Temple and Schur bounds for V₄ as a butterfly

All 4 sites are V⁴⁺ (s = 1/2). H = Σ J Sᵢ·Sⱼ over 5 bonds (model values, cm⁻¹):
J = 120 on 1–2
J = 100 on 1–3, 1–4
J = 20 on 2–4
J = 16 on 2–3
Bound E(S), the lowest energy of total spin S, and find the ground state's spin.

Bounds are rounded outwards (lower ones down, upper ones up), and the squared elements w and the terms of Schur's sum are rounded up. Errors and differences come from the printed numbers.

With S(…) summing spins, H is H₀ = 16 S₂·S(3,4) + 100 S₁·S(2,3,4) plus V = 20 S₁·S₂ + 4 S₂·S₄. If S(3,4) and S(2,3,4) have spins a and b, H₀ has Kambe's levels ε = −8 a(a+1) − 42 b(b+1) + 50 S(S+1) − 43.5. Piece by piece,
  4 S₂·S(1,4) ≥ −4×(1/2)×(1 + 1) = −4
  16 S₁·S₂ ≥ −16×(1/2)×(1/2 + 1) = −12
Pairs in several pieces get their full J: 16 + 4 = 20 on 1–2. So V ≥ −4 − 12 = −16.

By Weyl, a sector's nth level is at least its nth ε − 16; ρ is this bound for n = 2. Its first Kambe state has ⟨H⟩ = η ≥ E, where each bond of V adds J × projection factors × the dot product of the groups it joins. V's squared elements w to other states follow from 6j symbols, and only nonzero ones are listed. Temple gives E ≥ η − Σw/(ρ − η) if η < ρ. The Schur complement gives E ≥ L if L < ρ and Σ w/(ε − 16 − L) ≤ η − L.

S = 1, 3 multiplets: (a, b) = (1, 3/2) at ε = −117, (1, 1/2) at 9, (0, 1/2) at 25.
  η = −117 + 20×(1/3)×(−5/4) + 4×(1/2)×(1/2) = −373/3, between −124.333334 and −124.333333, and ρ = −7.
  To (1, 1/2) at 9: w = 20²×2/9 < 88.8889
  Temple: E ≥ −124.333334 − 88.8889/117.333333 ≥ −125.091.
  Schur: L = −125.087 works, as 88.8889/118.087 ≤ 0.752741 ≤ 0.753666.

S = 0, 2 multiplets: (a, b) = (1, 1/2) at ε = −91, (0, 1/2) at −75.
  η = −91 + 20×(−1/3)×(−3/4) + 4×(1/2)×(−1) = −88, and ρ = −91.
  To (0, 1/2) at −75: w = 4²×3/16 = 3
  Temple fails, as η ≥ ρ.
  Schur: L = −91.792 works, as 3/0.792 ≤ 3.7879 ≤ 3.792.

Diagonalization certifies −125.01537 ≤ E(1) ≤ −125.01536. Errors from that upper end, relative to η − E ≈ −124.333333 + 125.01536 = 0.682027, with Schur and Ritz keeping the lowest Kambe states exactly:
  Weyl: ≥ −133 (1171%)
  Temple: ≥ −125.091 (11%)
  1 state: ≥ −125.087 (11%), ≤ −124.333333 (100%)
  2 states: ≥ −125.01539 (<0.01%), ≤ −125.01526 (0.015%)
With the true second level, about 5.891, in place of ρ, Temple's formula would give −124.333333 − 88.8889/130.224333 ≈ −125.01592, an error of 0.082%.

For other spins Weyl gives E(2) ≥ 67 from (1, 3/2). So S = 1 is lowest, by between −91.792 + 125.01536 = 33.22336 and −88 + 125.01537 = 37.01537 cm⁻¹.